Limits on short-range order in an alloy on the bcc lattice

The infinite bcc lattice consists of the integer points (x, y, z) with all three coordinates even or all odd, with metric R² = x² + y² + z². A fraction θ of the sites hold solute atoms (n = 1), and the rest host atoms (n = 0). Each symmetry class of pairs has a mean P = ⟨nᵢnⱼ⟩ and a Warren–Cowley parameter α = (P − θ²)/(θ − θ²).

class | R² | example | pairs per site
1 | 3 | (0,0,0) to (1,1,1) | 4
2 | 4 | (0,0,0) to (2,0,0) | 3
4 | 11 | (0,0,0) to (3,1,1) | 12
5 | 12 | (0,0,0) to (2,2,2) | 4

Bound α₅ from both sides, over all arrangements with (θ, α₁, α₂, α₄) = (1/5, 0.05, 0.5, −0.05) or (1/5, −0.1, −0.15, 0.25).

An inequality that holds in every state of a small cluster can be averaged over all the cluster's symmetry images. That makes it a linear constraint on the moments (θ, P₁, P₂, P₄, P₅) in any configuration, periodic or not. Below, a, b, c, … are the values on a cluster's sites, in order, and brackets give the classes of their pairs. Coexisting domains of periodic structures attain any weighted mean of their moments.

For (1/5, 0.05, 0.5, −0.05), P = (1 + 4α)/25.
Trivially P₁ ≥ 0, so α₁ ≥ −1/4. Let I be the pure host, with moments (0, 0, 0, 0, 0). Let II be solute atoms only at (0,0,−2), (2,0,−2), (0,2,−2), (2,2,−2), (0,0,0), (2,0,0), (0,2,0), (2,2,0), (5,1,1), (1,5,1), (1,−1,3), (−1,1,3), (1,1,3), (3,1,3), (5,1,3), (1,3,3), (1,5,3), with periods (4,4,4), (4,−4,4), (−4,4,4) (64-site cell, space group Im-3m), with moments (17/64, 0, 1/8, 3/32, 1/32). The mixture (21/85) I + (64/85) II attains it.
On the pair a (0,0,0), b (1,1,1) [in class 1], L₁ = ⟨a(1−b)⟩ = θ − P₁ ≥ 0.
P₁ = θ − L₁ ≤ 1/5, so α₁ ≤ 1. Let III be the pure solute, with moments (1, 1, 1, 1, 1). The mixture (4/5) I + (1/5) III attains it.

Now fix α₁ = 0.05, so that P₁ = 6/125.
Trivially P₂ ≥ 0, so α₂ ≥ −1/4. Let IV be solute atoms only at (1,1,−1), (0,0,0), (1,−1,1), (−1,1,1), (−2,2,2), (−1,3,3), with periods (4,4,0), (4,0,4), (0,4,4) (32-site cell, space group Fd-3m), with moments (3/16, 1/16, 0, 0, 1/32). Let V be solute atoms only where x + y + z ≡ 0 mod 4 (4-site cell, D0₃ order), with moments (1/4, 0, 0, 0, 0). The mixture (1/125) I + (96/125) IV + (28/125) V attains it.
On (0,0,0), (2,0,0) [in class 2], L₂ = ⟨b(1−a)⟩ = θ − P₂ ≥ 0.
P₂ = θ − L₂ ≤ 1/5, so α₂ ≤ 1. Let VI be solute atoms only where x ≡ 0 mod 2 (2-site cell, B2 order), with moments (1/2, 0, 1/2, 0, 1/2). The mixture (81/125) I + (38/125) VI + (6/125) III attains it.

Now fix α₂ = 0.5, so that P₁ = 6/125 and P₂ = 3/25.
Trivially P₄ ≥ 0, so α₄ ≥ −1/4. Let VII be solute atoms only at (0,−2,0), (0,0,0), (1,−1,1), (3,3,1), (−1,3,3), (1,3,3), with periods (4,4,0), (4,0,4), (0,4,4) (32-site cell, space group I4/mmm), with moments (3/16, 1/16, 5/96, 0, 0). Let VIII be solute atoms only at (0,0,0), (0,0,2), (0,2,2), with periods (1,1,1), (4,0,−4), (0,4,−4) (12-site cell, space group P3₁21), with moments (1/4, 1/8, 1/12, 1/48, 1/16). The mixture (183/625) I + (192/625) VII + (144/625) VIII + (106/625) VI only reaches −11/50.
On the 5-site cluster a (1,1,−1), b (−2,0,0), c (0,0,0), d (1,−1,1), e (0,2,2) [ac, cd in class 1; bc in 2; ad, ce in a further class 3, with R² = 8; ab, ae, bd, de in 4; be in 5], the integer N = a−b+c+d−e has ⟨N⟩ = θ and ⟨N²⟩ = 5θ + 4P₁ − 2P₂ − 8P₄ + 2P₅, so N(N−1) ≥ 0 gives L₃ = 2θ + 2P₁ − P₂ − 4P₄ + P₅ ≥ 0.
On a cluster of 17 sites, optimized weights (not listed), checked on all 2¹⁷ states, give L₄ = 15θ + 18P₁ − 4P₂ − 28P₄ − P₅ ≥ 0.
P₄ = (17θ + 20P₁ − 5P₂ − L₃ − L₄)/32 ≤ 47/400, so α₄ ≤ 31/64. Let IX be solute atoms only where x + y + z ≡ 0, 2 mod 5 (5-site cell, space group R-3m), with moments (2/5, 1/20, 1/5, 1/5, 3/20). Let X be solute atoms only where 3x − z ≡ 0, 2 mod 8 (4-site cell, space group Imma), with moments (1/2, 1/8, 1/3, 7/24, 1/4). Let XI be solute atoms only at (0,−2,0), (0,0,0), (2,0,0), (2,2,0), (−1,1,1), (−1,3,1), (1,3,1), (0,−2,2), (−2,0,2), (0,0,2), (2,2,2), (1,−1,3), (1,1,3), (3,1,3), (−1,3,3), (1,1,5), with periods (4,4,0), (4,0,4), (0,4,4) (32-site cell, space group R-3m), with moments (1/2, 11/64, 1/4, 21/64, 1/4). The mixture (506/875) I + (19/175) IX + (6/25) X + (64/875) XI only reaches 53/112.

Now fix α₄ = −0.05, so that P₁ = 6/125, P₂ = 3/25 and P₄ = 4/125.
Trivially P₅ ≥ 0, so α₅ ≥ −1/4. Let XII be solute atoms only where z ≡ 0 mod 4 (4-site cell, space group P4/mmm), with moments (1/4, 0, 1/6, 0, 0). Let XIII be solute atoms only where z ≡ 0, 1 mod 5 (5-site cell, space group I4/mmm), with moments (2/5, 1/5, 4/15, 2/15, 0). The mixture (43/125) I + (2/25) V + (42/125) XII + (6/25) XIII attains it.
On a (0,0,−2), b (2,0,−2), c (−1,−1,−1), d (1,−1,−1), e (−1,1,−1), f (1,1,−1), g (0,−2,0), k (2,−2,0), l (0,0,0), m (2,0,0), o (0,2,0), p (2,2,0), r (−1,−1,1), s (1,−1,1), t (−1,1,1), u (1,1,1), v (0,0,2), w (2,0,2), add these lines, whose means follow the arrows:
  10(d + f + s + u) + 8(a + g + o + v) + 2(c + e + r + t) → 80θ
  −5(ac + ad + ae + af + cg + dg + eo + fo + gr + gs + ot + ou + rv + sv + tv + uv) − 8(dm + fm + ms + mu) → −112P₁
  2(ce + cr + df + ds + et + fu + rt + su) − 4(al + gl + lo + lv) → 0, in class 2
  8(cm + em + mr + mt) + 5(ar + as + at + au + co + cv + do + dv + eg + ev + fg + fv + gt + gu + or + os) → 112P₄
  −4(ak + ap + bg + bo + gw + kv + ow + pv) − 12(cu + dt + es + fr) → −80P₅
  4(bl + kl + lp + lw) − 2(cf + cs + de + dr + eu + ft + ru + st) → 0, in class 3
  4(bw + kp) − 4(av + go) → 0, in a further class 6, with R² = 16
Over 2¹⁸ states the least sum is 0, so L₅ = 5θ − 7P₁ + 7P₄ − 5P₅ ≥ 0.
P₅ = (5θ − 7P₁ + 7P₄ − L₅)/5 ≤ 111/625, so α₅ ≤ 43/50. Let XIV be solute atoms only at (0,0,0), with periods (1,1,1), (−1,3,−1), (−1,−1,3) (4-site cell, space group R-3m), with moments (1/4, 1/16, 0, 1/16, 1/4). Let XV be solute atoms only at (0,−2,0), (0,0,0), (1,−1,1), (1,1,1), (3,1,1), (3,3,1), (2,0,2), (2,2,2), (1,1,3), (3,1,3), (−1,3,3), (1,3,3), with periods (4,4,0), (4,0,4), (0,4,4) (32-site cell, space group I4₁/amd), with moments (3/8, 3/16, 7/48, 1/16, 3/16). The mixture (239/500) I + (76/375) XIV + (16/125) XV + (9/50) VI + (17/1500) III only reaches 17/20. These bounds on α₅ span 89% of a lone pair's range, −1/4 to 1.

For (1/5, −0.1, −0.15, 0.25), P = (1 + 4α)/25, so P₁ = 3/125, P₂ = 2/125 and P₄ = 2/25.
Trivially P₅ ≥ 0, so α₅ ≥ −1/4. Let XVI be solute atoms only where x + y − z ≡ 0, 3 mod 8 (8-site cell, space group R-3m), with moments (1/4, 1/32, 0, 3/32, 0). Let XVII be solute atoms only at (0,−2,0), (0,0,0), (2,2,0), (−1,3,1), (0,2,2), (1,−1,3), (3,1,3), (3,3,3), (1,1,5), with periods (4,4,0), (4,0,4), (0,4,4) (32-site cell, space group R3m), with moments (9/32, 1/32, 1/16, 1/8, 1/32). The mixture (29/125) I + (64/125) XVI + (32/125) XVII only reaches −1/5.
On a (1,1,−1), b (0,0,0), c (2,0,0), d (0,2,0), e (2,2,0), f (1,−1,1), g (−1,1,1), k (3,1,1), l (1,3,1), m (0,0,2), o (2,0,2), p (0,2,2), r (2,2,2), s (1,1,3), add:
  7(b + c + d + e + m + o + p + r) + a + f + g + k + l + s → 62θ
  5(ab + ac + ad + ae + bf + bg + cf + ck + dg + dl + ek + el + fm + fo + gm + gp + ko + kr + lp + lr + ms + os + ps + rs) → 120P₁
  5(bc + bd + bm + ce + co + de + dp + er + mo + mp + or + pr) → 60P₂
  −6(am + ao + ap + ar + bk + bl + bs + cg + cl + cs + df + dk + ds + ef + eg + es + fp + fr + go + gr + km + kp + lm + lo) → −144P₄
  −14(br + cp + do + em) → −56P₅
  3(af + ag + ak + al + fg + fk + fs + gl + gs + kl + ks + ls) − 3(be + bo + bp + cd + cm + cr + dm + dr + eo + ep + mr + op) → 0, in class 3
Over 2¹⁴ states the least sum is 0, so L₆ = 31θ + 60P₁ + 30P₂ − 72P₄ − 28P₅ ≥ 0.
P₅ = (31θ + 60P₁ + 30P₂ − 72P₄ − L₆)/28 ≤ 59/700, so α₅ ≤ 31/112. Let XVIII be solute atoms only where x − 4y + z ≡ 0 mod 12 (6-site cell, space group C2/m), with moments (1/6, 0, 0, 1/18, 1/24). Let XIX be solute atoms only at (0,2,−2), (1,1,−1), (0,0,0), (−2,2,0), (2,4,0), (2,6,0), (−1,3,1), (1,3,1), (0,−2,2), (0,0,2), (2,2,2), (1,1,5), with periods (3,3,−3), (4,0,4), (0,4,4) (36-site cell, space group P3₂21), with moments (1/3, 1/16, 1/12, 1/6, 7/48). Let XX be solute atoms only where x + y + z ≡ 0 mod 3 (3-site cell, space group P-3m1), with moments (1/3, 1/12, 0, 1/6, 1/12). The mixture (43/375) I + (66/125) XVIII + (32/375) XIV + (24/125) XIX + (2/25) XX only reaches 19/80. These bounds on α₅ span 42% of a lone pair's range, −1/4 to 1.

The searches whose results were kept took 3 s.